Casimir bounds for Cr₆Cu₃ as a triangulated polyhedron with 9 vertices

Sites 1, 2, 4, 5, 7, 8 are Cr³⁺ (s = 3/2); sites 3, 6, 9 are Cu²⁺ (s = 1/2). H = Σ J Sᵢ·Sⱼ over 21 bonds (model values, cm⁻¹):
J = 20 on 3–6, 3–9, 6–9
J = 10 on 1–2, 1–3, 1–9, 2–3, 2–9, 3–4, 3–5, 4–5, 4–6, 5–6, 6–7, 6–8, 7–8, 7–9, 8–9
J = 8 on 2–5, 2–8, 5–8
Bound E₀, the lowest of its 32,768 energies, by splitting H into solvable pieces.

Bounds are rounded outwards (lower ones down, upper ones up). Gaps, the slack and its shares come from the printed numbers.

If H is a sum of pieces, E₀ is at least the sum of their lowest eigenvalues. S(A) sums the spins on the sites A, so S(A)² = Σ s(s+1) + 2Σ Sᵢ·Sⱼ. Two such spins of sizes a and b, coupled to c (written a ⊗ b → c), have S(A)·S(B) = [c(c+1) − a(a+1) − b(b+1)]/2. Images are under the 6 symmetries generated by (3 9)(4 7)(5 8) and (1 4)(2 5)(6 9).

Minimizing each bond, E₀ ≥ −3×10×(3/2)×(3/2 + 1) − 12×10×(1/2)×(3/2 + 1) − 3×8×(3/2)×(3/2 + 1) − 3×20×(1/2)×(1/2 + 1) = −397.5. That would need S₂·S(1,3,5,8,9) = −3×3.75 − 2×1.25 = −13.75, below its minimum −9.75.

A star is a site with some of its neighbours. A linear program shares the couplings among stars:
  4 S₂·S(1,3,5,8,9) ≥ −4×(3/2)×(11/2 + 1) = −39; likewise S₅·S(2,3,4,6,8) and S₈·S(2,5,6,7,9)
  10 S₃·S(1,4,6,9) ≥ −10×(1/2)×(4 + 1) = −25; likewise S₆·S(3,4,7,9) and S₉·S(1,3,6,7)
  6 S₂·S(1,3,9) ≥ −6×(3/2)×(5/2 + 1) = −31.5; likewise S₅·S(3,4,6) and S₈·S(6,7,9)
Pairs in several pieces get their full J: 6 + 4 = 10 on 1–2, 2–3; 2×4 = 8 on 2–5; 2×10 = 20 on 3–6 (and pairs equivalent by symmetry). So E₀ ≥ −3×39 − 3×25 − 3×31.5 = −286.5. No weights do better: ⟨Sᵢ·Sⱼ⟩ = −3.75 on 1–2, 4–5, 7–8; −0.75 on 1–3, 1–9, 2–3, 2–9, 3–4, 3–5, 4–6, 5–6, 6–7, 6–8, 7–9, 8–9; −2.25 on 2–5, 2–8, 5–8; −0.5 on 3–6, 3–9, 6–9 obeys all such inequalities at this energy. But it makes S(1,2,3,9)² = 9 + 2×(−3.75 − 4×0.75 − 0.5) = −5.5, below its minimum 0.

Adding triangles and tetrahedra:
  5 S(1,2,3,9)² ≥ 0; likewise S(3,4,5,6)² and S(6,7,8,9)²
  4 S(2,5,8)² ≥ 4×(1/2)×(3/2) = 3
  5 S(3,6,9)² ≥ 5×(1/2)×(3/2) = 3.75
Pairs in several pieces get their full J: 2×10 = 20 on 3–6 (and pairs equivalent by symmetry). Subtract the squares' s(s+1) terms, 42×3.75 + 45×0.75 = 191.25. So E₀ ≥ 3 + 3.75 − 191.25 = −184.5. Bicliques such as S(2,6)·S(3,5,8,9) gain nothing.

S(A)², S(B)² and S(A)·S(B) commute, so mixed pieces are solvable too, bonded or not:
  (29/4) S₃·S(1,2,4,5,6,9) + (9/10) S(1,2,4,5,6,9)² is least at 1/2 ⊗ 2 → 3/2: (29/4)×(−3/2) + (9/10)×6 = −219/40 [3 images]
  −(9/10) S(1,2)·S(4,5,6) + (1/4) S(1,2)² + (19/40) S(4,5,6)² is least at 0 ⊗ 1/2 → 1/2: −(9/10)×0 + (1/4)×0 + (19/40)×(3/4) = 57/160 [6 images]
  (29/10) S₂·S(1,5,8) + (5/8) S(1,5,8)² is least at 3/2 ⊗ 5/2 → 1: (29/10)×(−21/4) + (5/8)×(35/4) = −1561/160 [3 images]
  −(5/4) S₁·S(5,8) + (19/40) S(5,8)² is least at 3/2 ⊗ 1 → 5/2: −(5/4)×(3/2) + (19/40)×2 = −37/40 [3 images]
  −(9/5) S₃·S(7,8) + (3/10) S(7,8)² is least at 1/2 ⊗ 1 → 3/2: −(9/5)×(1/2) + (3/10)×2 = −3/10 [3 images]
  (37/20) S(3,6,9)² ≥ (37/20)×(1/2)×(3/2) = 111/80
Pairs in several pieces get their full J: 29/10 + 2×9/5 + 2×19/20 + 3/5 + 2×1/2 = 10 on 1–2; 29/4 + 9/5 + 19/20 = 10 on 1–3, 2–3; 9/5 − 2×9/10 = 0 on 1–4; 9/5 + 5/4 − 2×9/10 − 5/4 = 0 on 1–5; 2×9/5 − 2×9/10 − 9/5 = 0 on 1–6, 2–6; 2×29/10 + 9/5 + 5/4 + 19/20 − 2×9/10 = 8 on 2–5; 2×29/4 + 37/10 + 9/5 = 20 on 3–6 (and pairs equivalent by symmetry). Subtract the squares' s(s+1) terms, (69/5)×(3/4) + (1191/40)×(15/4) = 19521/160. So E₀ ≥ −3×219/40 + 6×57/160 − 3×1561/160 − 3×37/40 − 3×3/10 + 111/80 − 19521/160 = −3357/20.

Any state's mean energy bounds E₀ from above. A collinear state with 2, 3, 4, 7 down frustrates 1–9, 2–3, 3–4, 5–6, 5–8, 6–8, 6–9, 8–9 and gives −3×22.5 − 2×18 − 6×7.5 − 2×5 + 5 + 6×7.5 + 18 = −90.5. In a coupled state Sᵢ acts as gᵢS(A) (projection theorem), with g = 1 at first. Joining A to B adds the energy K times the product S(A)·S(B), where K = Σ J gᵢgⱼ over the bonds between them:
  Align S(2,7) to 3: g = 1/2.
  Align S(3,9) to 1: g = 1/2, inner bonds 20×0.25 = 5.
  S(3,9) with S₆, 1 ⊗ 1/2 → 1/2: product (0.75 − 2 − 0.75)/2 = −1, K = 2×20×(1/2) = 20, energy −20; g scales by (2 − 1)/0.75 = 4/3 and −1/3.
  S(2,7) with S₈, 3 ⊗ 3/2 → 3/2: product (3.75 − 12 − 3.75)/2 = −6, K = 8×(1/2) + 10×(1/2) = 9, energy −54; g scales by (12 − 6)/3.75 = 8/5 and −3/5.
  S₁ with S(3,6,9), 3/2 ⊗ 1/2 → 1: product (2 − 3.75 − 0.75)/2 = −1.25, K = 2×10×(2/3) = 40/3, energy −50/3; g scales by (3.75 − 1.25)/2 = 5/4 and −1/4.
  S₄ with S₅, 3/2 ⊗ 3/2 → 0: product (0 − 3.75 − 3.75)/2 = −3.75, K = 10, energy −37.5.
  S(1,3,6,9) with S(2,7,8), 1 ⊗ 3/2 → 1/2: product (0.75 − 2 − 3.75)/2 = −2.5, K = 10×(4/5)×(5/4) + 3×10×(−1/6)×(4/5) + 10×(1/12)×(4/5) + 10×(−3/5)×(1/12) + 10×(−3/5)×(−1/6) = 43/6, energy −215/12.
So E₀ ≤ 5 − 20 − 54 − 50/3 − 37.5 − 215/12 = −1693/12, with S = 1/2 carried by S(1,2,3,6,7,8,9).

method | certified E₀ | relative gap to −154.81
21 bonds | ≥ −397.50 | 157%
+ 261 stars | ≥ −286.50 | 85%
+ 20 triangles and tetrahedra | ≥ −184.50 | 19%
+ 57 bicliques | ≥ −184.50 | 19%
19 pieces as above | ≥ −167.85 | 8.4%
best mixed pieces found (0.2 s) | ≥ −167.24 | 8.0%
SDP, ⟨O†O⟩ ≥ 0 for O linear in the spins (9 moments, <0.1 s) | ≥ −191.26 | 24%
SDP, O quadratic (117 moments, <0.1 s) | ≥ −160.65 | 3.8%
collinear | ≤ −90.50 | 42%
coupled | ≤ −141.08 | 8.9%
diagonalization (blocks ≤ 906, 0.8 s) | −154.82 to −154.81 | 0

Uncertified ⟨Sᵢ·Sⱼ⟩, averaged over images, in the ground state (coupled state in brackets): −3.18 (−3.08) on 1–2, −0.18 (−0.25) on 1–3, −0.08 (0.09) on 2–3, −1.23 (−1.00) on 2–5, −0.24 (−0.25) on 3–6. The last split's slack, −154.81 + 167.85 = 13.04, divides among its pieces by how far their means in that state (from unrounded correlations) exceed their minima:
piece | mean | minimum | share with images
−0.9 S(1,2)·S(4,5,6) + 0.25 S(1,2)² + 0.475 S(4,5,6)² | 0.995 | 57/160 | 29%
2.9 S₂·S(1,5,8) + 0.625 S(1,5,8)² | −8.48 | −1561/160 | 29%
−1.25 S₁·S(5,8) + 0.475 S(5,8)² | 0.03 | −0.925 | 22%
7.25 S₃·S(1,2,4,5,6,9) + 0.9 S(1,2,4,5,6,9)² | −5.01 | −5.475 | 11%
−1.8 S₃·S(7,8) + 0.3 S(7,8)² | 0.03 | −0.3 | 8%
1.85 S(3,6,9)² | 1.49 | 1.3875 | 1%

Diagonalization finds S = 1/2 for the ground state. It puts other total spins, led by 3/2, above −148.25, so at least 6.56 cm⁻¹ higher.